BeC⁸⁺ at a bond length of 0.4: a lower bound from the local energy of a Jastrow function, built term by term from a shortlist

Two electrons move around these fixed nuclei, with positions (x, y, z) in bohr:
  1: charge 6 at (0, 0, −0.091)
  2: charge 4 at (0, 0, 0.309)
E is the ground-state energy. In atomic units, without the constant repulsion between the nuclei, H = −∇²/2 + V, where ∇ acts on the coordinates of both electrons, u is the distance between them, and V is 1/u plus the sum over electrons and nuclei of −(charge)/(distance). Write Δ for ∇².
A variational calculation with many Gaussians gives −54.196, a little above E (computed). The task is to prove a lower bound without a basis set.

Terms that are alike share a coefficient, and are written as sums:
  Σ is over all the nuclei
  Σ_A is over nucleus 1
  Σ_B is over nucleus 2
  Σ_K is over the pair (1, 2), 0.40 apart
Inside a sum, a is an electron's distance from the first nucleus and b from the second. So |∇a| = 1 and Δa = 2/a, and c = ∇a·∇b is the cosine of the angle between the directions to the two nuclei. Also r² = x² + y² + z². A term for one electron stands for its sum over both.
Terms for both electrons depend on u and, inside a sum, on the electrons' distances a₁ and a₂ from the nucleus, on Hylleraas's coordinates s = a₁ + a₂ and t = a₁ − a₂, and on the scalar product h of their positions measured from it. In those terms p = a₁a₂, and c is instead h/p, the cosine of the angle between the electrons. Then
  |∇s|² = 2, |∇t|² = 2, |∇u|² = 2, |∇h|² = (s² + t²)/2, ∇s·∇t = 0, ∇s·∇u = s(1 − c)/u, ∇s·∇h = sc, ∇t·∇u = t(1 + c)/u, ∇t·∇h = −tc, ∇u·∇h = −u, Δs = 2s/p, Δt = −2t/p, Δu = 4/u, Δh = 0.

The local energy of φ = exp(−S) is
  W = Hφ/φ = V + ΔS/2 − |∇S|²/2.
For any state ψ, integration by parts gives ⟨ψ|H − W|ψ⟩ = ∫|∇ψ − ψ∇φ/φ|²/2 ≥ 0, so E ≥ inf W (Barta's inequality). Here S must be finite inside the region. It may have cusps, but no kink across a surface, which would add a delta function to W. W is concave in the coefficients of S, so optimizing them is a convex problem with one constraint for each configuration, and only a few constraints are active. Adding a multiple of f to S changes W at the rate Δf/2 − ∇S·∇f. It can raise the best bound by at most its coefficient times the sum of these rates, weighted by the active constraints' Lagrange multipliers. Limits are for ε → 0⁺. Where W diverges, the constraint is that its leading coefficient is not negative, and the rates are those of that coefficient. The rates use the printed coefficients. Multipliers and optimized values are only computed. The multipliers add up to 1, apart from those where W diverges, and negligible ones are left out. “Proved” means that W ≥ the bound was verified for all configurations by interval arithmetic on boxes, with 1/r as a coordinate far away, and with each pole bounded through its coefficient. In six dimensions that is costly, so only the last S is proved. To keep it affordable, the optimization holds the coefficient of each pole at a nucleus above 0.072, and that of 1/u above 0.15. The proved bound is rounded down, and the gaps and the final percentage come from the printed energies.

Start with S = α Σ_A(a) + β Σ_B(a), a product of orbitals on all the nuclei. W's poles at the nuclei must not be negative, so α ≥ 6 and β ≥ 4. But far away all the ∇a are parallel, so |∇S|² tends to at least 200, and the best bound is only −100. S needs each cusp only near its own nucleus.

The first new term comes from a scan of logarithms and reciprocals of sums over the nuclei, with constants sized from the charges and the variational calculation. Every candidate in turn is added, with all the coefficients roughly optimized, and one is picked by how much of the gap to the computed E it closes, with a penalty for its length. The other candidates shown are sampled afterwards, favouring those that gain, but leaving out any that beat it or nearly tie.

Round 1. About 70 candidates are tried for a term γf, including these:
  f = ln(1.5 Σ_A(exp(−5a)) + Σ_B(exp(−5a))).
  f = ln(2 Σ_A(exp(−3a)) + Σ_B(exp(−3a))).
  f = ln(1.5 Σ_A(exp(−6a)) + Σ_B(exp(−6a))).
  f = 1/Σ(1/(1 + a)), for which, with m for the sum, ∇m = Σ((−1/(1 + a)²)∇a), Δm = Σ(2/(1 + a)³ − 2/(a(1 + a)²)) and Δf = 2|∇m|²/m³ − Δm/m².
  f = ln(Σ(exp(−3a))), for which, with m for the sum, ∇m = Σ((−3 exp(−3a))∇a), Δm = Σ((9 − 6/a) exp(−3a)) and Δf = Δm/m − |∇m|²/m².
With all the coefficients optimized again:
  f | best γ | bound
  ln(1.5 Σ_A(exp(−5a)) + Σ_B(exp(−5a))) | −0.87 | −57.3
  ln(2 Σ_A(exp(−3a)) + Σ_B(exp(−3a))) | −2.3 | −56.6
  ln(1.5 Σ_A(exp(−6a)) + Σ_B(exp(−6a))) | −0.64 | −57.9
  1/Σ(1/(1 + a)) | 23 | −59.3
  ln(Σ(exp(−3a))) | −2.1 | −58.0
Keep ln(2 Σ_A(exp(−3a)) + Σ_B(exp(−3a))), so that S = α Σ_A(a) + β Σ_B(a) + γ ln(2 Σ_A(exp(−3a)) + Σ_B(exp(−3a))).
Refined further, the optimum has γ ≈ −2.29, β ≈ −0.138 and α ≈ 0.113, and before rounding gives inf W ≈ −56.65 (computed), which leaves a gap of 2.5 to the computed E.
At the optimum, the active constraints are:
  (1) electron 1 at (−0.2, 0, −0.04), 0.21 from nucleus 1; electron 2 at (0.2, 0, −0.03), 0.21 from nucleus 1; u ≈ 0.40: multiplier 0.72
  (2) electron 1 at (0.099, 0, −0.078), 0.10 from nucleus 1; electron 2 at (−0.098, 0, 0.42), 0.15 from nucleus 2; u ≈ 0.54: multiplier 0.28
  (3) electron 1 at (ε, 0, −0.091), on nucleus 1; electron 2 at (0.01, 0, 0.56), 0.25 from nucleus 2; u ≈ 0.65: εW → α − 2.61γ − 6 (to three digits), multiplier 1.5

Later terms often gain nothing until others are there, so a larger search, which is not shown, first makes a shortlist. From about 220 simple terms, sized in the same way, it adds many to S, picking each to reduce the mean square of W's shortfall below a goal near the computed E. It then drops the least useful of them until eight are left, and repeats the adding and dropping twice more.
The later rounds go back to the S of round 1, and only decide in what order to add these terms, and when to stop. Each optimizes roughly with every unused one, then fully with the three that look best, and keeps the best of those. Their pairs are tried too, and the best pair is kept instead if it does clearly better and none of the three gains much alone. Only then are the pairs shown, without near-ties. A few other terms are drawn at random for comparison. They are never kept, and are left out if they nearly tie with the best of the three, or beat it.

Round 2. The shortlist has eight candidates for a term δf, and these look best:
  f = z²/(0.1 + r²), Δf = 2/(0.1 + r²) − 14z²/(0.1 + r²)² + 8r²z²/(0.1 + r²)³.
  f = Σ(ln(1 + s + u)), Δf = Σ(4/(u(1 + s + u)) + 2s/(p(1 + s + u)) − 4/(1 + s + u)² − 2s(1 − c)/(u(1 + s + u)²)).
  f = Σ(u²/(0.3 + s)²), Δf = Σ(12/(0.3 + s)² − 8s(1 − c)/(0.3 + s)³ − 4su²/(p(0.3 + s)³) + 12u²/(0.3 + s)⁴).
Others, for comparison:
  f = Σ(t²u/(0.2 + s)²), Δf = Σ(4t²(2 + c)/(u(0.2 + s)²) + 4u/(0.2 + s)² − 4t²u/(p(0.2 + s)²) + 4st²(c − 1)/(u(0.2 + s)³) − 4st²u/(p(0.2 + s)³) + 12t²u/(0.2 + s)⁴).
  f = Σ_B(1/(0.3 + s)), Δf = Σ_B(4/(0.3 + s)³ − 2s/(p(0.3 + s)²)).
  f = Σ_B(ln(0.2 + s)), Δf = Σ_B(2s/(p(0.2 + s)) − 2/(0.2 + s)²).
  f = Σ_B(u²/(0.3 + s)³), Δf = Σ_B(12/(0.3 + s)³ − 12s(1 − c)/(0.3 + s)⁴ − 6su²/(p(0.3 + s)⁴) + 24u²/(0.3 + s)⁵).
With all the coefficients optimized again:
  f | rates at (1), (2), (3) | weighted sum | best δ | bound
  z²/(0.1 + r²) | 14, −5.2, 0 | 8.6 | 0.063 | −56.41
  Σ(ln(1 + s + u)) | −10, −6.2, 0.43 | −8.3 | −0.082 | −56.17
  Σ(u²/(0.3 + s)²) | −13, −15, −0.99 | −15 | −0.029 | −56.38
  Σ(t²u/(0.2 + s)²) | 2.9, −2.5, −2.1 | −1.8 | no gain (meaning under about 1% of what is left to gain)
  Σ_B(1/(0.3 + s)) | 1.9, 1.8, 0 | 1.9 | no gain
  Σ_B(ln(0.2 + s)) | −1.5, −0.34, 0 | −1.2 | no gain
  Σ_B(u²/(0.3 + s)³) | −3.0, −12, 0 | −5.5 | −0.076 | −56.43
Keep Σ(ln(1 + s + u)), so that S = α Σ_A(a) + β Σ_B(a) + γ ln(2 Σ_A(exp(−3a)) + Σ_B(exp(−3a))) + δ Σ(ln(1 + s + u)).
Refined further, the optimum has δ ≈ −0.0832, γ ≈ −2.36, β ≈ −0.105 and α ≈ 0.00343, and before rounding gives inf W ≈ −56.17 (computed), which leaves a gap of 2.0.
At the optimum, the active constraints are:
  (1) electron 1 at (0.097, 0, −0.058), 0.10 from nucleus 1; electron 2 at (0.237, 0, 0.386), 0.25 from nucleus 2; u ≈ 0.47: multiplier 0.98
  (2) electron 1 at (−0.21, 0, −0.03), 0.22 from nucleus 1; electron 2 at (0.21, 0, −0.03), 0.22 from nucleus 1; u ≈ 0.42: multiplier 0.02

Round 3. The shortlist has seven candidates for a term ηf, and these look best:
  f = Σ_A(t²/(0.3 + u)²), Δf = Σ_A(4/(0.3 + u)² − 4t²/(p(0.3 + u)²) − 8t²(2 + c)/(u(0.3 + u)³) + 12t²/(0.3 + u)⁴).
  f = Σ(u²/(0.3 + s)²).
  f = z/(0.1 + r²)², Δf = 24r²z/(0.1 + r²)⁴ − 20z/(0.1 + r²)³.
Others, for comparison:
  f = Σ_A(a²/(0.5 + a)), Δf = Σ_A(6/(0.5 + a) − 6a/(0.5 + a)² + 2a²/(0.5 + a)³).
  f = Σ(h²/(0.2 + s)⁴), Δf = Σ((s² + t²)/(0.2 + s)⁴ − 8h²s/(p(0.2 + s)⁵) − 16hsc/(0.2 + s)⁵ + 40h²/(0.2 + s)⁶).
  f = Σ(t²u/(0.2 + s)³), Δf = Σ(4t²(2 + c)/(u(0.2 + s)³) + 4u/(0.2 + s)³ − 4t²u/(p(0.2 + s)³) + 6st²(c − 1)/(u(0.2 + s)⁴) − 6st²u/(p(0.2 + s)⁴) + 24t²u/(0.2 + s)⁵).
With all the coefficients optimized again:
  f | rates at (1), (2) | weighted sum | best η | bound
  Σ_A(t²/(0.3 + u)²) | −12, 3.9 | −12 | −0.065 | −55.826
  Σ(u²/(0.3 + s)²) | 7.1, −13 | 6.7 | 0.065 | −55.834
  z/(0.1 + r²)² | 280, −0.27 | 270 | 0.0014 | −55.999
  Σ_A(a²/(0.5 + a)) | −0.32, 0.13 | −0.31 | −0.17 | −56.138
  Σ(h²/(0.2 + s)⁴) | 0.41, −0.50 | 0.39 | 0.15 | −56.119
  Σ(t²u/(0.2 + s)³) | 3.8, 4.1 | 3.8 | 0.044 | −56.051
Keep Σ_A(t²/(0.3 + u)²), so that S = α Σ_A(a) + β Σ_B(a) + γ ln(2 Σ_A(exp(−3a)) + Σ_B(exp(−3a))) + δ Σ(ln(1 + s + u)) + η Σ_A(t²/(0.3 + u)²).
Refined further, the optimum has η ≈ −0.0633, δ ≈ −0.167, γ ≈ −2.37, β ≈ −0.0957 and α ≈ 0.0615, and before rounding gives inf W ≈ −55.83 (computed), which leaves a gap of 1.6.
At the optimum, the active constraints are:
  (1) electron 1 at (0.16, 0, −0.07), 0.16 from nucleus 1; electron 2 at (0.2, 0, 0.32), 0.20 from nucleus 2; u ≈ 0.39: multiplier 0.71
  (2) electron 1 at (−0.09, 0.17, −0.02), 0.21 from nucleus 1; electron 2 at (0.19, 0, −0.02), 0.20 from nucleus 1; u ≈ 0.33: multiplier 0.29
  (3) electron 1 at (ε², 0, −0.091), on nucleus 1; electron 2 at (0.8ε, 0, −0.091 − 0.6ε), on nucleus 1; u → 0: ε²W → α − 2.61γ + δ − 6 (to three digits), multiplier 2.4

Round 4. The shortlist has six candidates for a term ζf, and these look best:
  f = z²/(0.1 + r²).
  f = Σ(1/(0.2 + s)), Δf = Σ(4/(0.2 + s)³ − 2s/(p(0.2 + s)²)).
  f = Σ_K(1/(0.01 + ab)), Δf = Σ_K(−2a/(b(0.01 + ab)²) − 2b/(a(0.01 + ab)²) − 2c/(0.01 + ab)² + 2a²/(0.01 + ab)³ + 2b²/(0.01 + ab)³ + 4abc/(0.01 + ab)³).
Others, for comparison:
  f = Σ_B(h/(0.3 + s)³), Δf = Σ_B(−6hs/(p(0.3 + s)⁴) − 6sc/(0.3 + s)⁴ + 24h/(0.3 + s)⁵).
  f = ln(0.2 Σ_A(exp(−8a)) + Σ_B(exp(−8a))).
With all the coefficients optimized again:
  f | rates at (1), (2), (3) | weighted sum | best ζ | bound
  z²/(0.1 + r²) | 1.1, 15, 0 | 5.1 | 0.045 | −55.69
  Σ(1/(0.2 + s)) | 12, 14, −25 | −47 | −0.0067 | −55.65
  Σ_K(1/(0.01 + ab)) | 810, 640, −4000 | −8800 | −0.000038 | −55.63
  Σ_B(h/(0.3 + s)³) | −1.5, 0.72, 0 | −0.86 | −0.079 | −55.77
  ln(0.2 Σ_A(exp(−8a)) + Σ_B(exp(−8a))) | 14, 28, −6.6 | 2.2 | 0.015 | −55.81
Keep Σ_K(1/(0.01 + ab)), so that S = α Σ_A(a) + β Σ_B(a) + γ ln(2 Σ_A(exp(−3a)) + Σ_B(exp(−3a))) + δ Σ(ln(1 + s + u)) + η Σ_A(t²/(0.3 + u)²) + ζ Σ_K(1/(0.01 + ab)).
Refined further, the optimum has ζ ≈ −0.0000374, η ≈ −0.0843, δ ≈ −0.188, γ ≈ −2.28, β ≈ 0.0455 and α ≈ 0.177, and before rounding gives inf W ≈ −55.63 (computed), which leaves a gap of 1.4.
At the optimum, the active constraints are:
  (1) electron 1 at (0.137, 0, −0.097), 0.14 from nucleus 1; electron 2 at (0.191, 0, 0.297), 0.19 from nucleus 2; u ≈ 0.40: multiplier 0.79
  (2) electron 1 at (−0.02, 0.13, −0.07), 0.13 from nucleus 1; electron 2 at (0.13, 0, −0.07), 0.13 from nucleus 1; u ≈ 0.20: multiplier 0.21
  (3) electron 1 at (ε², 0, −0.091), on nucleus 1; electron 2 at (0.7ε, 0, −0.091 − 0.7ε), on nucleus 1; u → 0: ε²W → α − 2.61γ + δ − 4000ζ − 6 (to three digits), multiplier 0.24

Round 5. The shortlist has five candidates for a term κf, and these look best:
  f = Σ(u²/(0.3 + s)²).
  f = ln(Σ(1/(0.2 + a²))), for which, with m for the sum, ∇m = Σ((−2a/(0.2 + a²)²)∇a), Δm = Σ(8a²/(0.2 + a²)³ − 6/(0.2 + a²)²) and Δf = Δm/m − |∇m|²/m².
  f = z/(0.1 + r²)².
Another, for comparison:
  f = √(0.03 + r²), Δf = 3/√(0.03 + r²) − r²/((0.03 + r²)√(0.03 + r²)).
With all the coefficients optimized again:
  f | rates at (1), (2), (3) | weighted sum | best κ | bound
  Σ(u²/(0.3 + s)²) | 7.4, 4.1, 0 | 6.7 | 0.045 | −55.37
  ln(Σ(1/(0.2 + a²))) | −2.0, −7.2, 0 | −3.1 | −0.13 | −55.31
  z/(0.1 + r²)² | 270, 400, 0 | 300 | 0.0023 | −55.14
  √(0.03 + r²) | −0.37, 4.5, 0 | 0.65 | 0.36 | −55.50
Keep z/(0.1 + r²)², so that S = α Σ_A(a) + β Σ_B(a) + γ ln(2 Σ_A(exp(−3a)) + Σ_B(exp(−3a))) + δ Σ(ln(1 + s + u)) + η Σ_A(t²/(0.3 + u)²) + ζ Σ_K(1/(0.01 + ab)) + κz/(0.1 + r²)².
Refined further, the optimum has κ ≈ 0.00225, ζ ≈ −0.0000569, η ≈ −0.0554, δ ≈ −0.17, γ ≈ −2.2, β ≈ 0.179 and α ≈ 0.265, and before rounding gives inf W ≈ −55.14 (computed), which leaves a gap of 0.94.
At the optimum, the active constraints are:
  (1) electron 1 at (0.18, 0, −0.09), 0.18 from nucleus 1; electron 2 at (0.19, 0, 0.36), 0.20 from nucleus 2; u ≈ 0.45: multiplier 0.6
  (2) electron 1 at (0.11, 0, 0.06), 0.19 from nucleus 1; electron 2 at (0.17, 0, −0.21), 0.21 from nucleus 1; u ≈ 0.28: multiplier 0.25
  (3) electron 1 at (0.036, 0, −0.1), 0.037 from nucleus 1; electron 2 at (0.059, 0, 0.065), 0.17 from nucleus 1; u ≈ 0.17: multiplier 0.09
  (4) electron 1 at (−0.13, 0, 0.02), 0.17 from nucleus 1; electron 2 at (0.13, 0, 0.02), 0.17 from nucleus 1; u ≈ 0.26: multiplier 0.06
  (5) electron 1 at (ε², 0, −0.091), on nucleus 1; electron 2 at (0.3ε, 0, −0.091 − ε), on nucleus 1; u → 0: ε²W → α − 2.61γ + δ − 4000ζ − 6 (to three digits), multiplier 0.081

Round 6. The shortlist has four candidates for a term νf, and these look best:
  f = ln(Σ(1/(0.2 + a²))).
  f = Σ(1/(0.2 + s)).
  f = Σ(u²/(0.3 + s)²).
Others, for comparison:
  f = Σ_B(ln(0.3 + s)), Δf = Σ_B(2s/(p(0.3 + s)) − 2/(0.3 + s)²).
  f = Σ(t²u/(0.3 + s)²), Δf = Σ(4t²(2 + c)/(u(0.3 + s)²) + 4u/(0.3 + s)² − 4t²u/(p(0.3 + s)²) + 4st²(c − 1)/(u(0.3 + s)³) − 4st²u/(p(0.3 + s)³) + 12t²u/(0.3 + s)⁴).
  f = Σ_B(u²/(0.2 + s)), Δf = Σ_B(12/(0.2 + s) − 4s(1 − c)/(0.2 + s)² − 2su²/(p(0.2 + s)²) + 4u²/(0.2 + s)³).
  f = Σ_A(t²/(0.3 + s)), Δf = Σ_A(4/(0.3 + s) − 4t²/(p(0.3 + s)) − 2st²/(p(0.3 + s)²) + 4t²/(0.3 + s)³).
With all the coefficients optimized again:
  f | rates at (1), (2), (3), (4), (5) | weighted sum | best ν | bound
  ln(Σ(1/(0.2 + a²))) | 1.7, −3.0, −16, −10, 0 | −1.8 | −0.060 | −55.08
  Σ(1/(0.2 + s)) | 14, 12, −120, −1.4, −25 | −1.5 | no gain
  Σ(u²/(0.3 + s)²) | 5.2, 4.6, 9.7, −1.3, 0 | 5.1 | 0.022 | −55.06
  Σ_B(ln(0.3 + s)) | −2.9, −0.39, 5.0, 5.6, 0 | −1.1 | −0.039 | −55.10
  Σ(t²u/(0.3 + s)²) | 2.6, 1.5, −0.54, 1.9, 0 | 2.0 | 0.013 | −55.11
  Σ_B(u²/(0.2 + s)) | 1.9, 2.5, 5.2, 0.71, 0 | 2.3 | 0.019 | −55.10
  Σ_A(t²/(0.3 + s)) | 1.1, 2.7, −6.5, 3.1, 0 | 0.94 | 0.016 | −55.12
Some pairs, as νf + τg:
  f | g | best ν, τ | bound
  ln(Σ(1/(0.2 + a²))) | Σ(1/(0.2 + s)) | −0.094, −0.013 | −55.03
  Σ(u²/(0.3 + s)²) | Σ(1/(0.2 + s)) | 0.033, −0.011 | −55.00
Keep Σ(u²/(0.3 + s)²) and Σ(1/(0.2 + s)), so that S = α Σ_A(a) + β Σ_B(a) + γ ln(2 Σ_A(exp(−3a)) + Σ_B(exp(−3a))) + δ Σ(ln(1 + s + u)) + η Σ_A(t²/(0.3 + u)²) + ζ Σ_K(1/(0.01 + ab)) + κz/(0.1 + r²)² + ν Σ(u²/(0.3 + s)²) + τ Σ(1/(0.2 + s)).
Refined further, the optimum has τ ≈ −0.011, ν ≈ 0.0327, κ ≈ 0.0022, ζ ≈ −0.000021, η ≈ −0.0583, δ ≈ −0.235, γ ≈ −2.17, β ≈ 0.212 and α ≈ 0.357, and before rounding gives inf W ≈ −55 (computed), which leaves a gap of 0.80.
At the optimum, the active constraints are:
  (1) electron 1 at (0.125, 0.001, 0.394), 0.15 from nucleus 2; electron 2 at (0.161, 0, −0.072), 0.16 from nucleus 1; u ≈ 0.47: multiplier 0.31
  (2) electron 1 at (0.15, 0, 0.02), 0.19 from nucleus 1; electron 2 at (−0.21, 0, −0.07), 0.21 from nucleus 1; u ≈ 0.37: multiplier 0.31
  (3) electron 1 at (0.157, 0, −0.156), 0.17 from nucleus 1; electron 2 at (0.103, 0, 0.068), 0.19 from nucleus 1; u ≈ 0.23: multiplier 0.15
  (4) electron 1 at (0, 0, −0.26), 0.17 from nucleus 1; electron 2 at (0.6/ε, 0, 0.8/ε), far away: multiplier 0.12
  (5) electron 1 at (0.046, 0, −0.09), 0.046 from nucleus 1; electron 2 at (0.082, 0, 0.077), 0.19 from nucleus 1; u ≈ 0.17: multiplier 0.11
  (6) electron 1 at (ε, 0, −0.091), on nucleus 1; electron 2 at (0.14, 0, 0.39), 0.16 from nucleus 2; u ≈ 0.50: εW → α − 2.61γ + 0.5δ − 1.56η − 4000ζ − 0.977ν − 2.04τ − 6 (to three digits), multiplier 0.14

Round 7. The shortlist has two candidates for a term ξf:
  f = ln(Σ(1/(0.2 + a²))).
  f = z²/(0.1 + r²).
Others, for comparison:
  f = Σ(h²/(1 + s)⁴), Δf = Σ((s² + t²)/(1 + s)⁴ − 8h²s/(p(1 + s)⁵) − 16hsc/(1 + s)⁵ + 40h²/(1 + s)⁶).
  f = z/(0.1 + r²), Δf = 8r²z/(0.1 + r²)³ − 10z/(0.1 + r²)².
With all the coefficients optimized again:
  f | rates at (1), (2), (3), (4), (5), (6) | weighted sum | best ξ | bound
  ln(Σ(1/(0.2 + a²))) | −1.4, −2.7, −5.9, 2.7, −16, 0 | −3.6 | −0.066 | −54.91
  z²/(0.1 + r²) | −3.6, 13, 1.3, −20, 7.2, 0 | 1.5 | no gain
  Σ(h²/(1 + s)⁴) | 0.053, 0.037, −0.016, 0, −0.0038, 0 | 0.025 | 0.84 | −54.99
  z/(0.1 + r²) | 5.7, −9.5, −9.8, 40, −8.5, 0 | 1.2 | no gain
Keep ln(Σ(1/(0.2 + a²))), so that S = α Σ_A(a) + β Σ_B(a) + γ ln(2 Σ_A(exp(−3a)) + Σ_B(exp(−3a))) + δ Σ(ln(1 + s + u)) + η Σ_A(t²/(0.3 + u)²) + ζ Σ_K(1/(0.01 + ab)) + κz/(0.1 + r²)² + ν Σ(u²/(0.3 + s)²) + τ Σ(1/(0.2 + s)) + ξ ln(Σ(1/(0.2 + a²))).
Refined further, the optimum has ξ ≈ −0.0649, τ ≈ −0.0118, ν ≈ 0.0393, κ ≈ 0.00187, ζ ≈ −0.0000232, η ≈ −0.0683, δ ≈ −0.265, γ ≈ −2.17, β ≈ 0.154 and α ≈ 0.363, and before rounding gives inf W ≈ −54.91 (computed), which leaves a gap of 0.71.
At the optimum, the active constraints are:
  (1) electron 1 at (0.26, 0, −0.06), 0.26 from nucleus 1; electron 2 at (−0.26, 0, −0.06), 0.26 from nucleus 1; u ≈ 0.52: multiplier 0.39
  (2) electron 1 at (0.12, 0, 0.37), 0.13 from nucleus 2; electron 2 at (0.2, 0, −0.07), 0.20 from nucleus 1; u ≈ 0.45: multiplier 0.24
  (3) electron 1 at (0.19, 0, −0.11), 0.19 from nucleus 1; electron 2 at (0.16, 0, 0.09), 0.24 from nucleus 1; u ≈ 0.20: multiplier 0.24
  (4) electron 1 at (0.039, 0, −0.076), 0.042 from nucleus 1; electron 2 at (0.07, 0, 0.06), 0.17 from nucleus 1; u ≈ 0.14: multiplier 0.11
  (5) electron 1 at (0, 0, −0.116), 0.025 from nucleus 1; electron 2 at (0, 0, 0.41), 0.10 from nucleus 2; u ≈ 0.53: multiplier 0.02
  (6) electron 1 at (ε, 0, −0.091), on nucleus 1; electron 2 at (0.12, 0, 0.39), 0.14 from nucleus 2; u ≈ 0.50: εW → α − 2.61γ + 0.502δ − 1.57η − 4000ζ − 0.975ν − 2.07τ − 6 (to three digits), multiplier 0.019

Round 8. The shortlist has one candidate for a term θf:
  f = z²/(0.1 + r²).
Others, for comparison:
  f = Σ_B(ln(0.2 + a)), Δf = Σ_B(2/(a(0.2 + a)) − 1/(0.2 + a)²).
  f = Σ(u²/(1 + s)³), Δf = Σ(12/(1 + s)³ − 12s(1 − c)/(1 + s)⁴ − 6su²/(p(1 + s)⁴) + 24u²/(1 + s)⁵).
With all the coefficients optimized again:
  f | rates at (1), (2), (3), (4), (5), (6) | weighted sum | best θ | bound
  z²/(0.1 + r²) | 10, −4.0, 6.3, 13, −25, 0 | 5.4 | 0.036 | −54.78
  Σ_B(ln(0.2 + a)) | −7.7, −2.2, −0.74, 14, −2.9, 0 | −2.2 | −0.033 | −54.87
  Σ(u²/(1 + s)³) | −2.9, 0.48, 2.4, 4.0, −10, −0.15 | −0.20 | −0.19 | −54.89
Keep z²/(0.1 + r²), so that S = α Σ_A(a) + β Σ_B(a) + γ ln(2 Σ_A(exp(−3a)) + Σ_B(exp(−3a))) + δ Σ(ln(1 + s + u)) + η Σ_A(t²/(0.3 + u)²) + ζ Σ_K(1/(0.01 + ab)) + κz/(0.1 + r²)² + ν Σ(u²/(0.3 + s)²) + τ Σ(1/(0.2 + s)) + ξ ln(Σ(1/(0.2 + a²))) + θz²/(0.1 + r²).
Refined further, the optimum has θ ≈ 0.0359, ξ ≈ −0.134, τ ≈ −0.0104, ν ≈ 0.0487, κ ≈ 0.00121, ζ ≈ −0.0000205, η ≈ −0.078, δ ≈ −0.263, γ ≈ −2.28, β ≈ −0.0667 and α ≈ 0.0832, and before rounding gives inf W ≈ −54.78 (computed), which leaves a gap of 0.58.

With the coefficients rounded one at a time, optimizing the rest again, and with room left for the interval arithmetic,
  S = 0.034 Σ_A(a) − 0.11 Σ_B(a) − 2.3 ln(2 Σ_A(exp(−3a)) + Σ_B(exp(−3a))) − 0.266 Σ(ln(1 + s + u)) − 0.08 Σ_A(t²/(0.3 + u)²) − 0.00002 Σ_K(1/(0.01 + ab)) + 0.001z/(0.1 + r²)² + 0.05 Σ(u²/(0.3 + s)²) − 0.01 Σ(1/(0.2 + s)) − 0.15 ln(Σ(1/(0.2 + a²))) + 0.04z²/(0.1 + r²)
is proved to give E ≥ −54.84. Without the electrons' repulsion the energy would be −57.75 (computed), so the bound recovers about 82% of what the repulsion adds.